Young-diagram inequalities for an SU(3) strip with two sites, three triangles and one square per cell

For each n ∈ ℤ, the sites aₙ and bₙ have three states (colours), P swaps two sites, and

H = Σₙ [P(aₙ, bₙ) + P(bₙ, aₙ₊₁) + P(aₙ, aₙ₊₁) + P(aₙ, bₙ₊₁) + P(bₙ, aₙ₊₂)].

Bound the ground-state energy per cell, e, in exact rationals.

Bounds and percentage ranges are rounded outwards (lower ends down, upper ends up), but values after ≈ are rounded to the nearest. The gap and percentages come from the printed bounds.

Averaged over n, let x = ⟨P(aₙ, bₙ) + P(bₙ, aₙ₊₁)⟩/2, y = ⟨P(aₙ, aₙ₊₁)⟩ and z = ⟨P(aₙ, bₙ₊₁) + P(bₙ, aₙ₊₂)⟩/2, so that e = 2x + y + 2z. A block here is two groups of sites, with one coupling inside each and one between them. The sum P(A) of all swaps in a group equals Σ(column − row) over the boxes of its Young diagram, which has at most three rows and is written by row lengths. The swaps across are P(A; B) = P(A ∪ B) − P(A) − P(B), and α⊗β → γ gives the diagrams of A, B and A ∪ B. A block's lowest level, averaged over its images under the lattice's symmetries, is a linear inequality on the means, and a linear program combines these.

Single bonds give x ≥ −1, y ≥ −1 and z ≥ −1, so e ≥ −2 − 1 − 2 = −5. Such blocks of three gain nothing in x, y and z alone.

Blocks of four sites:
- P(a₁, a₃; b₁, a₂) is least for [11]⊗[2] → [211], at −2 + 1 − 1 = −2, tied with [2]⊗[11] → [211] and [2]⊗[2] → [22], so x + 2y + z ≥ −2 (the last optimum had −4).
- P(a₁, a₃; b₁, b₂) is least for [11]⊗[2] → [211], at −2 + 1 − 1 = −2, tied with [2]⊗[11] → [211] and [2]⊗[2] → [22], so x + z ≥ −1 (was −2).
Then e = (1/2)(x + 2y + z) + (3/2)(x + z) ≥ −1 − 3/2 = −5/2 = −2.5. An optimal point is x = −1/2, y = −1/2, z = −1/2.

Blocks of five sites:
- 2P(b₁, b₂, b₃; a₂, a₃) + P(a₂, a₃) is least for [21]⊗[2] → [221], at 2(−2 − 0 − 1) + 1 = −5, tied with [3]⊗[11] → [311], so 8x + y + 4z ≥ −5 (was −13/2).
- P(b₁, a₂, a₄, b₄; a₃) is least for [22]⊗[1] → [221], at −2 − 0 = −2, tied with [31]⊗[1] → [311], so y + z ≥ −1.
Then e = (1/5)(8x + y + 4z) + (2/5)(x + z) + (4/5)(y + z) ≥ −1 − 2/5 − 4/5 = −11/5 = −2.2. An optimal point is x = −1/5, y = −1/5, z = −4/5.

Blocks of six sites:
- P(b₁, a₂, b₂, b₃, b₄; a₃) is least for [32]⊗[1] → [321], at 0 − 2 = −2, tied with [41]⊗[1] → [411], so 2x + y + 2z ≥ −2 (was −11/5).
Then e = (2x + y + 2z) ≥ −2. An optimal point is x = −1/3, y = −1/3, z = −1/2.

All two-group blocks of up to six among seven consecutive sites (ordered a₁, b₁, a₂, …), with 9 unknowns, stay at −2.

From above, take products of antisymmetrized blocks. A swap is −1 inside one, and between blocks its mean is the chance of equal colours. Periods of 1, 2, 3 and 4 cells were searched.
- Single sites, repeated every two cells: give colour 1 to a₁, colour 2 to b₁, b₂ and colour 3 to a₂. Then x = 0, y = 0 and z = 0, so e ≤ 0.
- Pairs, repeated every two cells: antisymmetrize a₁a₂ in colours {1, 2}; give colour 3 to b₁, b₂. Then x = 0, y = (−1 + 1/2)/2 = −1/4 and z = 0, so e ≤ −1/4 = −0.25.
- Up to three sites, repeated every three cells: antisymmetrize a₁b₁a₂ in a singlet and b₂a₃b₃ in a singlet. Then x = (−4×1 + 2×1/3)/6 = −5/9, y = (−1 + 2×1/3)/3 = −1/9 and z = 1/3, so e ≤ −5/9 ≈ −0.5556.

Numerically, weighted clusters of 9 sites certify e ≥ −1.514 (2 s), and a matrix-product state of bond dimension 32 certifies e ≤ −1.290 (2 s). The gap between the rational bounds −2 and −5/9 is 1.44, about 49% of the best upper bound's depth below the infinite-temperature energy of 5/3. By the numerical bounds, the rational lower bound's own error is 33 to 50% of that gap.

The matrix-product state has x = −0.259, y = −0.375 and z = −0.198 (uncertified).

With coupling J on the z bonds, e = 2x + y + 2Jz. Other blocks then matter too:
- P(a₁, b₁, b₂, a₃; a₂) is least for [22]⊗[1] → [221], at −2 − 0 = −2, tied with [31]⊗[1] → [311], so x + y ≥ −1.
- 2P(a₁, a₂; b₁) − P(a₁, a₂) is least for [11]⊗[1] → [111], at 2(−3 + 1) − (−1) = −3, tied with [2]⊗[1] → [21], so 4x − y ≥ −3.
- P(a₁, b₁, b₂, a₃, b₃; a₂) is least for [32]⊗[1] → [321], at 0 − 2 = −2, tied with [41]⊗[1] → [411], so 2x + 2y + z ≥ −2.
- P(b₁, a₂, b₂, a₄, b₄; a₃) is least for [32]⊗[1] → [321], at 0 − 2 = −2, tied with [41]⊗[1] → [411], so x + 2y + 2z ≥ −2.

J | optimal x, y, z | e ≥
0 to 2/7 | −4/5, −1/5, 2/5 | −9/5 + (4/5)J
2/7 to 1/2 | −4/7, −3/7, 0 | −11/7
1/2 to 4/5 | −8/21, −3/7, −8/21 | −25/21 − (16/21)J
4/5 to 1 | −1/3, −1/3, −1/2 | −1 − J
1 to 4 | 0, 0, −1 | −2J